30 strictly correlated electrons in a power-law dot

In the continuous plane, 30 electrons have a density ρ ∝ (1 + r²/4)⁻⁵. Pairs at distance d repel with w = 1/d − 1/√(d² + 16). V is the least mean repulsion of any plan, a joint distribution of the 30 positions with density ρ.

Bounds on V are rounded outwards (lower ones down, upper ones up), and percentages come from the printed numbers unless stated otherwise.

A first bound uses only ∫r²ρ = 30·(4/3) = 40. As Σ_{i<j} d² = 30Σ|r_i|² − |Σr_i|², the mean d² of the 435 pairs is at most (2/29)·40 ≈ 2.76, and since w is falling and convex in d², V is at least 435 times w at that d²: V ≥ 161.

Upper bounds. The mean number N(r) within r is 1, 2, … at r = 0.185, 0.264, 0.327, 0.382, 0.432, 0.479, 0.524, 0.568, 0.611, 0.653, 0.696, 0.738, 0.781, 0.825, 0.870, 0.916, 0.964, 1.01, 1.07, 1.12, 1.19, 1.25, 1.32, 1.41, 1.50, 1.62, 1.76, 1.97, 2.32. Cut ρ into 3000 thin annuli of equal weight, deal them into 100 equally likely configurations, optimize each one's angles and rotate it at random. Placing electrons at N(r) = t, 1 + t, 2 + t, … for 0 < t < 1 gives V ≤ 309.96, the zigzag t, 2 − t, 2 + t, 4 − t, 4 + t, … gives 309.79, and annealing the deal gives 309.32 (38 s).

Lower bounds. Suppose w ≥ g = u(r) + u(r′) + Σ_{l≤L} K_l(r, r′) cos lθ at all radii and mutual angles θ, where each kernel K_l is positive semidefinite. Summed over all pairs and self-pairs, its term is a sum of squared multipole moments, which average at least those of ρ (zero for l > 0). So V ≥ 29∫ρu + ½∬ρρK₀ − ½Σ∫ρK_l(r, r). A semidefinite program finds g in 22 radial splines, and interval arithmetic checks it everywhere, lowering it slightly where needed. Gaps to the best plan are relative to its repulsion:
L | unknowns | V ≥ | gap | time | g at r = r′ = 0.87
0 | 253 | 173.73 | 44% | 6 s | 0.345
1 | 506 | 248.57 | 20% | 12 s | 0.573 + 0.366 cos θ
2 | 759 | 280.04 | 9.5% | 15 s | 0.716 + 0.582 cos θ + 0.211 cos 2θ
3 | 1012 | 294.82 | 4.7% | 18 s | 0.813 + 0.722 cos θ + 0.325 cos 2θ + 0.123 cos 3θ
4 | 1265 | 302.18 | 2.3% | 23 s | 0.885 + 0.832 cos θ + 0.421 cos 2θ + 0.203 cos 3θ + 0.074 cos 4θ
6 | 1771 | 307.67 | 0.53% | 46 s | 0.975 + 0.979 cos θ + 0.542 cos 2θ + 0.304 cos 3θ + 0.162 cos 4θ + 0.076 cos 5θ + 0.026 cos 6θ
8 | 2277 | 308.82 | 0.16% | 60 s | 1.021 + 1.060 cos θ + 0.611 cos 2θ + 0.364 cos 3θ + 0.213 cos 4θ + 0.118 cos 5θ + 0.059 cos 6θ + 0.025 cos 7θ + 0.008 cos 8θ
12 | 3289 | 308.94 | 0.12% | 110 s | 1.032 + 1.079 cos θ + 0.629 cos 2θ + 0.379 cos 3θ + 0.226 cos 4θ + 0.129 cos 5θ + 0.069 cos 6θ + 0.034 cos 7θ + 0.014 cos 8θ + 0.004 cos 9θ + 0.001 cos 10θ
Terms of g under 0.0005 in size are left out.

So 308.94 ≤ V ≤ 309.32. What follows is uncertified. In the best plan, multipole fluctuations account for 4% of the unrounded gap (l = 1), 3% (l = 2), 2% (l = 3), 3% (l = 4), 2% (l = 5) and 3% (l = 6). The rest is any other l, w − g on the plan's pairs, and discretization.

The bound's derivative approximates the Kantorovich potential v = δV/δρ; a trap −v would balance the repulsion. The last three columns are averages over the best plan, for an electron at r and for the count within r:
r | N(r) | ρ | v − v(3.2) | outward force | distance to nearest neighbour | count's variance
0.082 | 0.20 | 9.5 | 31.6 | 4.0 | 0.33 | 0.2
0.14 | 0.58 | 9.3 | 31.3 | 6.5 | 0.34 | 0.2
0.37 | 3.78 | 8.1 | 28.8 | 15 | 0.35 | 0.4
0.52 | 6.91 | 6.9 | 26.3 | 18 | 0.37 | 0.3
0.66 | 10.16 | 5.7 | 23.6 | 20 | 0.39 | 0.9
0.8 | 13.43 | 4.5 | 20.8 | 20 | 0.43 | 0.6
0.94 | 16.50 | 3.5 | 18.1 | 19 | 0.46 | 0.3
1.1 | 19.58 | 2.5 | 15.2 | 17 | 0.53 | 1.2
1.3 | 22.67 | 1.6 | 12.1 | 14 | 0.60 | 0.6
1.6 | 25.85 | 0.80 | 8.34 | 11 | 0.76 | 0.6
2.6 | 29.43 | 0.068 | 1.79 | 3.8 | 1.5 | 0.2
3.2 | 29.81 | 0.017 | 0 | 2.3 | 1.9 | 0.2

How closely the rounded series for g follow w at r = r′ = 0.87 (rounded and not yet lowered, they can slightly exceed it):
θ | w | L = 1 | L = 2 | L = 4 | L = 12
15° | 4.153 | 0.927 | 1.461 | 2.234 | 3.014
30° | 1.972 | 0.890 | 1.326 | 1.779 | 1.951
45° | 1.255 | 0.832 | 1.128 | 1.256 | 1.251
60° | 0.905 | 0.756 | 0.902 | 0.851 | 0.904
75° | 0.702 | 0.668 | 0.684 | 0.629 | 0.700
90° | 0.574 | 0.573 | 0.505 | 0.538 | 0.573
105° | 0.488 | 0.478 | 0.383 | 0.486 | 0.488
120° | 0.430 | 0.390 | 0.320 | 0.425 | 0.428
150° | 0.365 | 0.256 | 0.317 | 0.338 | 0.365
180° | 0.345 | 0.207 | 0.345 | 0.345 | 0.346

Each program's dual is a relaxed pair distribution. In any plan 30 + 2⟨Σ_{i<j} cos lθ⟩ is a mean square, but these distributions need to keep it nonnegative only for l ≤ L:
l | L = 1 | L = 2 | L = 4 | L = 12 | plan
1 | 0.5 | 0.2 | 0.1 | 0.3 | 0.3
2 | −828 | 2.1 | 1.4 | 0.3 | 0.4
3 | 115 | −804 | 0.5 | 3 | 2.3
4 | 863 | 139 | 9 | 4 | 4
5 | −109 | 83 | −686 | 1.5 | 5
6 | −764 | 807 | 174 | 19 | 18